Contact wells on a line

(a) A particle on the line has H = −d²/dx² − Σgᵢδ(x − xᵢ) (ħ²/2m = 1), with g = (3/2, −1/2, 3/2, −2) at the points 0, 1, 2, 4. Enclose the lowest energy E₀.
(b) As in (a), with g = (3/2, −2, 3/2, −2).

Bounds are rounded outwards (lower ones down, upper ones up). Gaps and percentages come from the rounded numbers as printed.

(a) At fixed values v on the wells, the least ∫(ψ′² + κ²ψ²) is κv·Mv. A stretch of length L adds coth κL to M's diagonal at both ends and −1/sinh κL between them, and a half-line adds 1. So E₀ ≥ −κ² exactly when κM − diag g ≥ 0, and as no off-diagonal entry is positive it is enough that κ(Mv)ᵢ ≥ gᵢvᵢ for one positive v. Rational e^κ makes M rational.

κ = ln(7/2) gives (coth, 1/sinh) = (53/45, 28/45) for L = 1 and (2417/2385, 392/2385) for L = 2. With v = (1, 1, 1, 1),
  (14/9) ln(7/2) ≥ 3/2, as (Mv)₁ = 98/45 − 28/45 = 14/9
  (10/9) ln(7/2) ≥ −1/2, as (Mv)₂ = −28/45 + 106/45 − 28/45 = 10/9
  (670/477) ln(7/2) ≥ 3/2, as (Mv)₃ = −28/45 + 1742/795 − 392/2385 = 670/477
  (98/53) ln(7/2) ≥ −2, as (Mv)₄ = −392/2385 + 4802/2385 = 98/53
so E₀ ≥ −ln²(7/2) > −1.570.

κ = ln(7/3) gives (coth, 1/sinh) = (29/20, 21/20) for L = 1 and (1241/1160, 441/1160) for L = 2. With v = (8, 5, 8, 1),
  (287/20) ln(7/3) ≥ 12, as (Mv)₁ = 98/5 − 21/4 = 287/20
  −(23/10) ln(7/3) ≥ −5/2, as (Mv)₂ = −42/5 + 29/2 − 42/5 = −23/10
  (16853/1160) ln(7/3) ≥ 12, as (Mv)₃ = −21/4 + 2923/145 − 441/1160 = 16853/1160
  −(1127/1160) ln(7/3) ≥ −2, as (Mv)₄ = −441/145 + 2401/1160 = −1127/1160
so E₀ ≥ −ln²(7/3) > −0.718.

κ = ln(9/4) gives (coth, 1/sinh) = (97/65, 72/65) for L = 1 and (6817/6305, 2592/6305) for L = 2. Then v = (7, 4, 7, 1) has Mv = (846/65, −232/65, 83054/6305, −5022/6305), and κv·Mv = (5922/65 − 928/65 + 581378/6305 − 5022/6305) ln(9/4) < 147/2 − 8 + 147/2 − 2 = Σgv². So E₀ ≤ −ln²(9/4) < −0.657.

So −0.718 ≤ E₀ ≤ −0.657, a gap of 9.1% of |E₀|. Numerically (uncertified) E₀ ≈ −0.6697. On the same scale the lower bounds −1.570 and −0.718 miss it by 134% and 7.2%, and the upper by 1.9%.

(b) κ = ln(7/2) gives (coth, 1/sinh) = (53/45, 28/45) for L = 1 and (2417/2385, 392/2385) for L = 2. With v = (1, 1, 1, 1),
  (14/9) ln(7/2) ≥ 3/2, as (Mv)₁ = 98/45 − 28/45 = 14/9
  (10/9) ln(7/2) ≥ −2, as (Mv)₂ = −28/45 + 106/45 − 28/45 = 10/9
  (670/477) ln(7/2) ≥ 3/2, as (Mv)₃ = −28/45 + 1742/795 − 392/2385 = 670/477
  (98/53) ln(7/2) ≥ −2, as (Mv)₄ = −392/2385 + 4802/2385 = 98/53
so E₀ ≥ −ln²(7/2) > −1.570.

κ = ln(11/5) gives (coth, 1/sinh) = (73/48, 55/48) for L = 1 and (7633/7008, 3025/7008) for L = 2. With v = (4, 2, 4, 1),
  (187/24) ln(11/5) ≥ 6, as (Mv)₁ = 121/12 − 55/24 = 187/24
  −(37/12) ln(11/5) ≥ −4, as (Mv)₂ = −55/12 + 73/12 − 55/12 = −37/12
  (54079/7008) ln(11/5) ≥ 6, as (Mv)₃ = −55/24 + 6097/584 − 3025/7008 = 54079/7008
  (847/2336) ln(11/5) ≥ −2, as (Mv)₄ = −3025/1752 + 14641/7008 = 847/2336
so E₀ ≥ −ln²(11/5) > −0.622.

κ = ln 2 gives (coth, 1/sinh) = (5/3, 4/3) for L = 1 and (17/15, 8/15) for L = 2. Then v = (5, 2, 4, 0) has Mv = (32/3, −16/3, 128/15, −32/15), and κv·Mv = (160/3 − 32/3 + 512/15) ln 2 < 75/2 − 8 + 24 = Σgv². So E₀ ≤ −ln²2 < −0.480.

So −0.622 ≤ E₀ ≤ −0.480, a gap of 28% of |E₀|. Numerically (uncertified) E₀ ≈ −0.5004. On the same scale the lower bounds −1.570 and −0.622 miss it by 214% and 24%, and the upper by 4.1%.